Onsager's lower bound for Cf⁷⁸⁺

Cf⁷⁸⁺ (calcium-like californium) has 20 electrons and a fixed nucleus, with H = Σᵢ(−½∇ᵢ² − 98/rᵢ) + W (continuum, nonrelativistic, atomic units), where W sums 1/rᵢⱼ over 190 pairs. Bound its lowest energy E by replacing W with a one-electron potential.

Bounds are rounded outwards (lower ones down, upper ones up). Gaps and percentages come from the printed numbers.

The Hartree–Fock determinant [Ar] 3d² ³F gives E ≤ −22532. Its repulsion, 1934, is a spherical Hartree energy of 2168 less X = 234 for exchange and self-interaction. Dropping W leaves hydrogenic shells with 2, 8 and 10 electrons, so E ≥ −98²(2/2 + 8/8 + 10/18) ≥ −24544.

Smear each electron into a unit cloud ∝ exp(−|x − xᵢ|²/s²). By Newton's theorem two clouds repel by at most 1/rᵢⱼ, and the 20 clouds minus any screening charge σ have positive Coulomb energy, a square that we drop. If σ is a sum of Gaussians with charges q and radii a,

W ≥ Σᵢu(rᵢ) − D,  u(r) = Σq erf(r/√(a² + s²))/r − 1/(√(2π)s),  D = ΣΣqq′/√(π(a² + a′²)).

The electrons are now independent, so E is at least the sum of the 20 lowest levels of −½∇² − 98/r + u, less D. One Gaussian, with q = 18.2, a = 0.071 and s = 0.028, makes u = 18.2 erf(r/√0.005825)/r − 1/(0.028√(2π)) and D = 18.2²/(0.071√(2π)) ≤ 1861.21. Sturm counts bound the levels from below, per electron: 1s² −4551.82, 2s² −996.59, 2p⁶ −984.16, 3s² −413.04, 3p⁶ −404.99, 3d² −386.50, so E ≥ −21030.80 − 1861.21 ≥ −22893.

Mean radii run from 0.015 to 0.15, so let each electron take, at each r, the allowed s that makes u largest. Each row refits the parameters (the first four rows start from the later ones), and its gap is measured from −22532.

Gaussians in σ | total charge | allowed widths | E ≥ | gap | gap/X | seconds
1 | 18.2 | 0.028 | −22893 | 361 | 1.54 | 0.5
3 | 20.1 | 0.025 | −22852 | 320 | 1.37 | 0.4
3 | 20.21 | 0.018, 0.046 | −22778 | 246 | 1.05 | 0.5
3 | 19.9 | 0.014, 0.025, 0.053 | −22760 | 228 | 0.974 | 0.4
1 | 17.3 | all | −22820 | 288 | 1.23 | 0.3
2 | 19.8 | all | −22747 | 215 | 0.919 | 0.4
3 | 20 | all | −22742 | 210 | 0.897 | 1

Of the first row's gap, more Gaussians alone remove 11%, free widths alone 20%, and both 42%.

With the single width 0.025, (q, a) = (1.1, 0.027), (6.7, 0.044), (12.3, 0.12) gives D ≤ 1940.62 and, per electron, the lower bounds 1s² −4530.23, 2s² −994.05, 2p⁶ −978.54, 3s² −408.49, 3p⁶ −400.72, 3d² −385.01, so E ≥ −20911.12 − 1940.62 ≥ −22852.

The last row's (q, a) = (1.7, 0.015), (7, 0.044), (11.3, 0.13) gives D ≤ 2017.83 (the unrounded sum of self-energies near 76.9, 444, 392 and cross terms near 289, 166, 650). At a few radii, with one term for each Gaussian and the smeared electron's self-energy last, adding the terms as rounded:

r | best s | u(r) | screened charge 98 − ru
0.01 | 0.011 | 94 + 171 + 98 − 36 = 327 | 94.7
0.02 | 0.014 | 71 + 161 + 97 − 28 = 301 | 92.0
0.05 | 0.023 | 33.7 + 118.4 + 92.2 − 17.3 = 227.0 | 86.7
0.1 | 0.042 | 17.0 + 68.6 + 79.0 − 9.5 = 155.1 | 82.5
0.2 | 0.081 | 8.5 + 34.9 + 52.8 − 4.9 = 91.3 | 79.7

Its lowest levels, beside those of the bare nucleus:

subshell | electrons | −98²/2n² | level ≥ | running sum
1s | 2 | −4802 | −4490.28 | −8980.56
2s | 2 | −1201 | −989.29 | −10959.14
2p | 6 | −1201 | −971.22 | −16786.46
3s | 2 | −534 | −402.46 | −17591.38
3p | 6 | −534 | −394.81 | −19960.24
3d | 2 | −534 | −381.95 | −20724.14

So E ≥ −20724.14 − 2017.83 ≥ −22742, and the gap of 210 is 0.93% of the upper bound's size and 11% of the repulsion. Deleting each Gaussian in turn, without refitting, costs 70, 452 and 394.

Evaluating each step in the determinant splits the gap (uncertified):

source | first row | last row
smearing | 186.6 | 96.0
square: clouds about their spherical mean | 134.0 | 112.8
square: that mean minus σ | 36.2 | 0.2
the rest: orbital relaxation, mesh and rounding | 4.2 | 1.0

The hole energy, u minus the potential of σ, stands in for exchange. Per electron:

orbital | ⟨r⟩ | s there | exchange | hole energy | ratio
1s | 0.015 | 0.012 | −34.5 | −52.0 | 1.5
2s | 0.064 | 0.028 | −13.2 | −23.4 | 1.8
2p | 0.054 | 0.025 | −13.3 | −26.5 | 2.0
3s | 0.15 | 0.060 | −6.11 | −11.5 | 1.9
3p | 0.14 | 0.057 | −5.67 | −12.3 | 2.2
3d | 0.12 | 0.049 | −6.33 | −13.1 | 2.1

Summed over the determinant's electrons, hole energies overshoot exchange by 35, 100 and 64 in shells n = 1, 2 and 3. The gap is 56% of the 3d orbital's binding energy, 378.